From DQ towards DQG, one inequality at a time: 1,2-dioxetane (C₂H₄O₂), (8e, 8o)

The model geometry is C2v, with these bond lengths in Å: C1–C2 1.52; C1–O2, C2–O1 1.44; O1–O2 1.43; C1–H1, C1–H2, C2–H3, C2–H4 1.09. Angle: H1–C1–C2 117°. Dihedrals: H1–C1–C2–O1 −113°, O2–C1–C2–O1 0°. H is the Coulomb Hamiltonian of 8 electrons in the 8 natural orbitals of a ¹A₁ CASSCF/cc-pVDZ solution, with 12 inner orbitals (6 a₁, 1 a₂, 1 b₁, 4 b₂) kept full. This finite model is defined by its integrals in double precision, and its lower bounds say nothing about the continuum.

Orbitals (C2v labels; main atomic weights):
1 (b₂): σ(C–H); H 1s 43%, C 2p 28%
2 (a₁): σ(C–H); H 1s 45%, C 2p 34%
3 (b₁): σ(C–H); C 2p 59%, H 1s 39%
4 (a₂): σ(C–H); H 1s 50%, C 2p 49%
5 (b₁): σ*(C–H); H 1s 59%, C 2p 34%
6 (a₁): σ*(C–H); H 1s 50%, C 2s 27%
7 (b₂): σ*(C–C, C–H); H 1s 55%, C 2s 26%
8 (a₂): σ*(C–H); H 1s 49%, C 2p 47%

The determinant Φ with occupations |22220000⟩ lies at −227.6477 hartree. E is H's lowest singlet eigenvalue, in millihartree (mEh) from there, and −E will be called the correlation energy. Starting from the DQ lower bound, how much does each short violated inequality of type G buy?

Energy bounds are rounded outwards (lower ones down, upper ones up). The gaps and percentages that follow come from the printed numbers.

⟨H⟩ is linear in the one- and two-electron density matrices (the moments), so its minimum under conditions that every state obeys is a lower bound, here certified in interval arithmetic. The minimizing moments are called the optimum. With annihilators a, occupations n = a†a and their total N, ⟨B†B⟩ ≥ 0 for any linear combination B of monomials aa (D), a†a† (Q) or a†a (G). The moments are spin-invariant, and obey the sum rules ⟨X(N − 8)⟩ = ⟨XS_z⟩ = 0 for X = 1 or a†a.

Full CI (468 ¹A₁ functions) gives a state Ψ with the leading weights |22220000⟩ 0.963, |22111001⟩ 0.0045, |11220110⟩ 0.0036, |21210101⟩ 0.0023, |12210011⟩ 0.0022, |21121100⟩ 0.0021 and occupations 1.984, 1.983, 1.981, 1.978, 0.020, 0.019, 0.019, 0.018. Ψ proves E ≤ −71.11 and is numerically exact, so a lower bound's gap to that is its own slack. DQ gives E ≥ −376.9, a gap of 430% of the correlation energy, and DQG gives E ≥ −73.44 (3.3%, in 0.3 s). Each step below finds a few monomials that expose a violation in the last optimum, imposes the condition on all their combinations (a small block of its matrix), and minimizes again. Progress is given as a share of the way from DQ to DQG. Moments are uncertified, and those of the DQ optimum include the occupations 1.000, 1.000, 1.000, 1.000, 1.000, 1.000, 1.000, 1.000.

Step 1. The optimum violates G on orbitals 1, 2, 3, 4 [σ(C–H)]. Take B₁ = a†₂↑a₃↓ and B₂ = a†₁↑a₄↓.
rounded mean of | Ψ | DQ
B₁†B₁ = (1−n₂↑)n₃↓ = n₃↓ − n₂↑n₃↓ | 0.007 | −0.249
B₂†B₂ = (1−n₁↑)n₄↓ = n₄↓ − n₁↑n₄↓ | 0.006 | −0.249
B₁†B₂ = a†₃↓a₂↑a†₁↑a₄↓ = −a†₁↑a†₃↓a₄↓a₂↑ | 0.002 | −1.245
The last column's −0.249 for B₁ is already impossible, and the cross term makes it worse. For B = B₁ + B₂, ⟨B†B⟩ = −0.249 − 0.249 − 2×1.245 = −2.988, against 0.017 in Ψ. Then E ≥ −373.3, up by 3.6, and 1.2% of the way.

Step 2. The optimum violates G on orbitals 2, 3 [σ(C–H)] and 5, 6 [σ*(C–H)]. Take B₁ = a†₃↑a₂↑ and B₂ = a†₅↓a₆↓.
rounded mean of | Ψ | after step 1
B₁†B₁ = n₂↑(1−n₃↑) = n₂↑ − n₂↑n₃↑ | 0.010 | −0.416
B₂†B₂ = (1−n₅↓)n₆↓ = n₆↓ − n₅↓n₆↓ | 0.009 | −0.416
B₁†B₂ = a†₂↑a₃↑a†₅↓a₆↓ = a†₂↑a†₅↓a₆↓a₃↑ | −0.002 | −1.242
The last column's −0.416 for B₁ is already impossible, and the cross term makes it worse. For B = B₁ + B₂, ⟨B†B⟩ = −0.416 − 0.416 − 2×1.242 = −3.316, against 0.015 in Ψ. Then E ≥ −371.4, up by 1.9, and 1.8% of the way.

Step 3. The optimum violates G on orbitals 1, 4 [σ(C–H)] and 5, 6 [σ*(C–H)]. Take B₁ = a†₅↓a₆↓ and B₂ = a†₁↑a₄↑.
rounded mean of | Ψ | after step 2
B₁†B₁ = (1−n₅↓)n₆↓ = n₆↓ − n₅↓n₆↓ | 0.009 | 0.000
B₂†B₂ = (1−n₁↑)n₄↑ = n₄↑ − n₁↑n₄↑ | 0.008 | 0.000
B₁†B₂ = a†₆↓a₅↓a†₁↑a₄↑ = a†₁↑a†₆↓a₅↓a₄↑ | 0.002 | 1.001
In the last column B₁ has a mean square of about zero, which by Cauchy–Schwarz leaves no room for such a cross term. For B = B₁ − B₂, ⟨B†B⟩ = 0.000 + 0.000 − 2×1.001 = −2.002, against 0.013 in Ψ. Then E ≥ −370.9, up by 0.5, and 2.0% of the way.

Step 4. The optimum violates G on orbitals 3 [σ(C–H)] and 7 [σ*(C–C, C–H)]. For B = a†₃↑a₇↑, B†B = (1−n₃↑)n₇↑ = n₇↑ − n₃↑n₇↑ has the mean 0.001 in Ψ, but −0.894 in that optimum. Then E ≥ −369.7, up by 1.2, and 2.4% of the way.

Step 5. The optimum violates G on orbitals 3, 4 [σ(C–H)], 6 [σ*(C–H)] and 7 [σ*(C–C, C–H)]. Take B₁ = a†₆↑a₄↑ and B₂ = a†₃↑a₇↑.
rounded mean of | Ψ | after step 4
B₁†B₁ = n₄↑(1−n₆↑) = n₄↑ − n₄↑n₆↑ | 0.981 | 0.008
B₂†B₂ = (1−n₃↑)n₇↑ = n₇↑ − n₃↑n₇↑ | 0.001 | 0.000
B₁†B₂ = a†₄↑a₆↑a†₃↑a₇↑ = −a†₃↑a†₄↑a₇↑a₆↑ | 0.002 | −0.879
In the last column B₂ has a mean square of about zero, which by Cauchy–Schwarz leaves no room for such a cross term. For B = B₁ + B₂, ⟨B†B⟩ = 0.008 + 0.000 − 2×0.879 = −1.750, against 0.986 in Ψ. Then E ≥ −368.3, up by 1.4, and 2.8% of the way.

Step 6. The optimum violates G on orbitals 3 [σ(C–H)] and 5 [σ*(C–H)]. Take B₁ = a†₅↓a₃↓ and B₂ = a†₃↑a₅↑.
rounded mean of | Ψ | after step 5
B₁†B₁ = n₃↓(1−n₅↓) = n₃↓ − n₃↓n₅↓ | 0.985 | 0.007
B₂†B₂ = (1−n₃↑)n₅↑ = n₅↑ − n₃↑n₅↑ | 0.004 | 0.007
B₁†B₂ = a†₃↓a₅↓a†₃↑a₅↑ = a†₃↑a†₃↓a₅↓a₅↑ | −0.036 | −0.999
In the last column the cross term's size exceeds the Cauchy–Schwarz limit √(0.007×0.007) = 0.007. For B = B₁ + B₂, ⟨B†B⟩ = 0.007 + 0.007 − 2×0.999 = −1.984, against 0.917 in Ψ. Then E ≥ −355.2, up by 13.1, and 7.2% of the way.

Step 7. The optimum violates G on orbitals 1, 2 [σ(C–H)], 6 [σ*(C–H)] and 7 [σ*(C–C, C–H)]. Take B₁ = a†₆↑a₇↑ and B₂ = a†₁↑a₂↑.
rounded mean of | Ψ | after step 6
B₁†B₁ = (1−n₆↑)n₇↑ = n₇↑ − n₆↑n₇↑ | 0.009 | 0.073
B₂†B₂ = (1−n₁↑)n₂↑ = n₂↑ − n₁↑n₂↑ | 0.008 | 0.044
B₁†B₂ = a†₇↑a₆↑a†₁↑a₂↑ = a†₁↑a†₇↑a₆↑a₂↑ | 0.003 | 0.853
In the last column the cross term's size exceeds the Cauchy–Schwarz limit √(0.073×0.044) = 0.057. For B = B₁ − B₂, ⟨B†B⟩ = 0.073 + 0.044 − 2×0.853 = −1.589, against 0.011 in Ψ. Then E ≥ −344.6, up by 10.6, and 11% of the way.

Step 8. The optimum violates G on orbitals 5, 6 [σ*(C–H)], 7 [σ*(C–C, C–H)] and 8 [σ*(C–H)]. Take B₁ = a†₅↑a₆↑ and B₂ = a†₈↓a₇↓.
rounded mean of | Ψ | after step 7
B₁†B₁ = (1−n₅↑)n₆↑ = n₆↑ − n₅↑n₆↑ | 0.009 | 0.116
B₂†B₂ = n₇↓(1−n₈↓) = n₇↓ − n₇↓n₈↓ | 0.009 | 0.094
B₁†B₂ = a†₆↑a₅↑a†₈↓a₇↓ = a†₆↑a†₈↓a₇↓a₅↑ | 0.002 | −0.632
In the last column the cross term's size exceeds the Cauchy–Schwarz limit √(0.116×0.094) = 0.104. For B = B₁ + B₂, ⟨B†B⟩ = 0.116 + 0.094 − 2×0.632 = −1.054, against 0.022 in Ψ. Then E ≥ −338.1, up by 6.5, and 13% of the way.

Step 9. The optimum violates G on orbitals 6 [σ*(C–H)] and 7 [σ*(C–C, C–H)]. Take B₁ = a†₆↑a₇↑ and B₂ = a†₇↓a₆↓.
rounded mean of | Ψ | after step 8
B₁†B₁ = (1−n₆↑)n₇↑ = n₇↑ − n₆↑n₇↑ | 0.009 | 0.193
B₂†B₂ = n₆↓(1−n₇↓) = n₆↓ − n₆↓n₇↓ | 0.009 | 0.193
B₁†B₂ = a†₇↑a₆↑a†₇↓a₆↓ = a†₇↑a†₇↓a₆↓a₆↑ | 0.003 | −0.658
In the last column the cross term's size exceeds the Cauchy–Schwarz limit √(0.193×0.193) = 0.193. For B = B₁ + B₂, ⟨B†B⟩ = 0.193 + 0.193 − 2×0.658 = −0.930, against 0.024 in Ψ. Then E ≥ −335.7, up by 2.4, and 14% of the way.

Step 10. The optimum violates G on orbitals 1, 3 [σ(C–H)], 5 [σ*(C–H)] and 7 [σ*(C–C, C–H)]. Take B₁ = a†₃↑a₅↑ and B₂ = a†₁↑a₇↑.
rounded mean of | Ψ | after step 9
B₁†B₁ = (1−n₃↑)n₅↑ = n₅↑ − n₃↑n₅↑ | 0.004 | 0.147
B₂†B₂ = (1−n₁↑)n₇↑ = n₇↑ − n₁↑n₇↑ | 0.003 | 0.124
B₁†B₂ = a†₅↑a₃↑a†₁↑a₇↑ = −a†₁↑a†₅↑a₇↑a₃↑ | −0.004 | 0.622
For B = B₁ − B₂, the last column gives ⟨B†B⟩ = 0.147 + 0.124 − 2×0.622 = −0.973, against 0.015 in Ψ. Then E ≥ −310.3, up by 25.4, and 22% of the way.

Some later steps, taken in the same way:
step | type | the block's lowest eigenvalue | E ≥ | of the way | gap over −E
15 | G | −0.46 | −275.2 | 34% | 287%
20 | G | −0.27 | −257.1 | 39% | 262%
30 | G | −0.067 | −207.3 | 56% | 192%
40 | G | −0.021 | −198.6 | 59% | 179%

At step 10, withdrawing the block of step 1, 2, 3, 4, 5, 6, 7, 8, 9 or 10 would cost under 0.1, 40.3, 39.0, under 0.1, 30.5, 3.1, 19.8, 18.9, 17.9 or 25.4 mEh. After step 40, the whole matrix still has an eigenvalue of −0.58 in G.